Stability against breakup of a negative biexciton with hole mass 5 and electron masses 3, 1 and 1 in a plane

Five point charges move in a continuous plane, with H = Σ pᵢ²/2mᵢ + Σᵢ<ⱼ qᵢqⱼ/rᵢⱼ and ħ = 1. Particles 1 to 5 have charges +1, +1, −1, −1, −1 and masses 5, 5, 3, 1, 1. E is the bottom of the spectrum, at zero total momentum, with identical particles symmetric in space. Labels such as 13 name groups of particles. Is there a bound state, and by how much?

All bounds are rounded outwards (lower ones down, upper ones up). Percentages come from the printed numbers and, except the first trial function's, are rounded down.

By the HVZ theorem the continuum starts at the lowest breakup into two fragments. A trial energy proves binding only against lower bounds on those. A fragment with no attraction counts as 0, and a pair with attraction −g/r and ν = 1/mᵢ + 1/mⱼ has −2g²/ν. Triples are bounded below by a verified local energy (Barta) or by their pairs, and quadruples by a splitting into triples. Upper bounds come from Gaussians or from their own breakups. Rounded outwards:
13, 23: g = 1, ν = 8/15, energy −3.75
14, 15, 24, 25: g = 1, ν = 1.2, energy [−1.6667, −1.6666]
123: [−4.2859, −4.2489], at least 13% below its pair 13
124, 125: [−1.9795, −1.9627], at least 17% below its pair 14
134, 135, 234, 235: [−3.7592, −3.7500], not shown to be below its pair 13
145, 245: [−1.8700, −1.8573], at least 11% below its pair 14
1234, 1235: [−6.9595, −6.0107]
1245: [−4.5625, −3.7741]
1345, 2345: [−3.7747, −3.7500]

The breakups, up to symmetry, are:
fragments | their charges | energy
1234 + 5 | 0, −1 | [−6.9595, −6.0107]
145 + 23 | −1, 0 | [−5.6200, −5.6073]
134 + 25 | −1, 0 | [−5.4259, −5.4166]
123 + 45 | +1, −2 | [−4.2859, −4.2489]
1245 + 3 | 0, −1 | [−4.5625, −3.7741]
1345 + 2 | −2, +1 | [−3.7747, −3.7500]
124 + 35 | +1, −2 | [−1.9795, −1.9627]
345 + 12 | −3, +2 | 0
The lowest is 1234 + 5.

A first trial function is exp(−Σ aᵢⱼrᵢⱼ²), with a₁₃ = a₂₃ = 2.4, a₁₄ = a₁₅ = a₂₄ = a₂₅ = 0.21 and the rest zero. Its kinetic energy is Σaν ≈ (2 × 2.4 × 8/15 + 4 × 0.21 × 1.2) ≈ 3.57. Each ⟨1/r⟩ is √(2π/Ω), where Ω is the pair's resistance in a network of conductances aᵢⱼ: Ω₁₂ = 0.7092, Ω₁₃ = Ω₂₃ = 0.3856, Ω₁₄ = Ω₁₅ = Ω₂₄ = Ω₂₅ = 2.558, Ω₃₄ = Ω₃₅ = 2.589, Ω₄₅ = 4.762. The potential energy is 2.976 − 2 × 4.037 − 4 × 1.567 + 2 × 1.558 + 1.149 ≈ −7.10. The total, about −3.53, is 49% short of −6.9595.

Sums of such Gaussians, symmetrized and with every aᵢⱼ locally optimized as a random search adds terms, under a growing cap on their widths, give in ball arithmetic the upper bounds U. Margins are relative, and rounded down.
Gaussians | U | margin below −6.9595 | below −6.0107 (no proof) | seconds
1 | −4.62 | −33.7% | −23.2% | 0.03
4 | −5.73 | −17.7% | −4.68% | 0.09
12 | −6.13 | −12.0% | 1.98% | 0.5
35 | −6.2473 | −10.3% | 3.93% | 1.5
100 | −6.2708 | −9.90% | 4.32% | 5.1
300 | −6.2749 | −9.84% | 4.39% | 31

The best U is 0.26 below the fragments' own upper bound, but two upper bounds prove nothing. Binding stays unproved until 1234 + 5 can be shown to lie above −6.2749. A separate splitting of H into triples gives E ≥ −9.012, so the binding energy is at most 3.01.

In the last trial state (⟨1/r⟩ is rounded so as to raise the energy, and ⟨r⟩ is uncertified):
pairs | qᵢqⱼ | ⟨1/r⟩ | ⟨r⟩ | ⟨r⟩ of the pair alone
12 | +1 | 2.5574 | 0.577 | –
13, 23 | −1 | 5.4264 | 0.411 | 0.267
14, 15, 24, 25 | −1 | 2.1792 | 0.987 | 0.600
34, 35 | +1 | 1.6904 | 1.05 | –
45 | +1 | 1.0819 | 1.49 | –